Ground-space overlaps and the gap of a 4-state chain with a matrix-product ground state

On an infinite chain with the states |0⟩, |1⟩, |2⟩, |3⟩, Ω has amplitudes ⋯A(s₁)A(s₂)⋯, where
A(0) = [[2,0], [2,0]]
A(1) = [[0,0], [1,0]]
A(2) = [[1,1], [0,0]]
A(3) = [[0,0], [1,2]]
In H = Σhᵢ, each h projects 2 adjacent sites on the kernel of their density matrix in Ω. Bound the bulk gap Δ.

All bounds are rounded outwards (lower ones down, upper ones up). Percentages come from the printed bounds.

The entries of A(s₁)A(s₂) give the 2-site states that occur in Ω:
(1,1): 4|00⟩ + 2|02⟩ + 4|20⟩ + |21⟩ + |22⟩ + |23⟩
(1,2): 2|02⟩ + |22⟩ + 2|23⟩
(2,1): 4|00⟩ + 2|02⟩ + 2|10⟩ + |12⟩ + 6|30⟩ + 2|31⟩ + |32⟩ + 2|33⟩
(2,2): 2|02⟩ + |12⟩ + |32⟩ + 4|33⟩
They span 4 of 16 dimensions. Products of length 1 span all 2×2 matrices and 2 sites have exactly 4 zero-energy states. So on any longer stretch those differ only by their end indices, and Ω is the infinite chain's only one.

Lower bounds. Let εₘ be the least nonzero level of m consecutive terms with open ends. Terms more than 1 apart commute, so their products are ≥ 0, and ‖h‖ ≤ 1. Squaring the block and adding its translates, as Knabe did, then gives Δ ≥ (mεₘ − 1)/(m − 1). Gosset and Mozgunov's weights j(m + 1 − j) on the terms give (25/21)(ε₄ − 1/5) at m = 4. A semidefinite program also finds a γ for which H² − γH splits into positive m-term pieces and positive distant products, so Δ ≥ γ.
m | largest matrix | εₘ ≥ | Knabe | Gosset–Mozgunov | unknowns in the program | γ | seconds
2 | 60 | 0.4999 | none | none | 40 | 0.369 | 0.07
3 | 252 | 0.4498 | 0.1747 | 0.208 | 1600 | 0.4024 | 3
4 | 1020 | 0.4273 | 0.2364 | 0.270 | – | not run | 0.9

The transfer map E(X) = ΣA(s)XA(s)ᵀ is [[5,1,1,1], [4,0,0,0], [4,0,0,0], [6,2,2,4]] on X₁₁,X₁₂,X₂₁,X₂₂. From (x + 1)x(x − 2)(x − 8) = 0 its top eigenvalue is λ = 8, with left eigenvector L = [[16,3], [3,4]] and right R = [[2,1], [1,4]]. The next in modulus is 2, so the correlation length is 0.721.

Inner products of n-site ground states are entries of Eⁿ:
E²: [[39,7,7,9], [20,4,4,4], [20,4,4,4], [70,14,14,22]]
E³: [[305,57,57,75], [156,28,28,36], [156,28,28,36], [594,114,114,158]]
E⁴: [[2431,455,455,605], [1220,228,228,300], [1220,228,228,300], [4830,910,910,1226]]
E⁵: [[19425,3641,3641,4851], [9724,1820,1820,2420], [9724,1820,1820,2420], [38786,7282,7282,9734]]
They fix δ = ‖G_XY G_YZ − G_XYZ‖, where G projects on the zero-energy states of adjacent stretches X, Y, Z. Following Fannes, Nachtergaele and Werner, cover the chain by blocks XY of m terms, s = |X| = |Z| sites apart. Each is at least εₘ(1 − G), and those projectors add up to an operator with gap at least 1 − 2δ. Averaging over the s placements gives Δ ≥ (s/m)εₘ(1 − 2δ):
2+1+2 sites: δ ≤ 0.471, Δ ≥ (2/2)·0.4999·0.058 ≥ 0.0289
2+2+2 sites: δ ≤ 0.0938, Δ ≥ (2/3)·0.4498·0.8124 ≥ 0.243
3+2+3 sites: δ ≤ 0.087, Δ ≥ (3/4)·0.4273·0.826 ≥ 0.264
Nachtergaele's martingale method instead sorts an excitation by the leftmost site Z at which it leaves the ground space. If YZ has n sites and m terms, X is infinite and δ√n < 1, then Δ ≥ εₘ(1 − δ√n)²/m:
∞+2+1 sites: δ ≤ 0.0897, δ√3 ≤ 0.156, Δ ≥ 0.4999·0.844²/2 ≥ 0.178
∞+3+1 sites: δ ≤ 0.0245, δ√4 ≤ 0.049, Δ ≥ 0.4498·0.951²/3 ≥ 0.135
∞+4+1 sites: δ ≤ 0.00592, δ√5 ≤ 0.014, Δ ≥ 0.4273·0.986²/4 ≥ 0.103

One site has density matrix [[208,28,114,56], [28,8,9,16], [114,9,128,39], [56,16,39,88]]/432. A single mode Σₓe^(ikx)(Oₓ − ⟨O⟩)Ω is orthogonal to Ω, so Δ is at most its energy f/S, where f and S are the Fourier sums over all x of ⟨O₀†HOₓ⟩ and of the connected Cₓ = ⟨O₀†Oₓ⟩. Cₓ and S come from unrounded values. The 9 best distinct bounds from the |s⟩⟨t|, with k the best multiple of π/2 or π/3 for each O:
O | ⟨O⟩ | C₀, C₁, C₂ | f | k | S | Δ ≤
|0⟩⟨0| | 13/27 | 182/729, 13/1458, 13/1458 | 0.2287 − 0.01328 cos k | 0 | 0.2893 | 0.745
|0⟩⟨1| | 7/108 | 0.0143, −49/11664, −7/46656 | 0.0165 − 0.00768 cos k | π | 49/2160 | 1.07
|0⟩⟨2| | 19/72 | 0.227, 323/5184, 0.0128 | 0.2326 + 0.05254 cos k | 0 | 0.3839 | 0.743
|0⟩⟨3| | 7/54 | 545/2916, −49/2916, −0.00870 | 0.246 − 0.0451 cos k | π/2 | 0.204 | 1.21
|2⟩⟨0| | 19/72 | 0.412, 323/5184, 0.0128 | 0.555 + 0.137 cos k | 0 | 0.569 | 1.22
|2⟩⟨2| | 8/27 | 152/729, −37/729, 1/5832 | 0.250 − 0.122 cos k | π/3 | 0.161 | 1.18
|3⟩⟨1| | 1/27 | 25/1458, −1/729, −37/46656 | 0.0189 − 0.00171 cos k | π/2 | 0.0187 | 1.02
|3⟩⟨2| | 13/144 | 0.288, 65/20736, −91/82944 | 0.345 + 0.0282 cos k | π | 0.279 | 1.14
|3⟩⟨3| | 11/54 | 473/2916, 44/729, 0.0126 | 0.1289 + 0.04950 cos k | 0 | 0.3173 | 0.563
Optimizing a plane wave of one tensor that replaces the A's on 1, 2, 3, 4 sites (12, 48, 192, 768 parameters, 2 s) gives Δ ≤ 0.4084, 0.4069, 0.4067, 0.4067 at k = 0.

So 0.4024 ≤ Δ ≤ 0.4067, a width of 1.1% of the upper bound. Overlapping blocks reach 65% of the upper bound, and the martingale method 44%.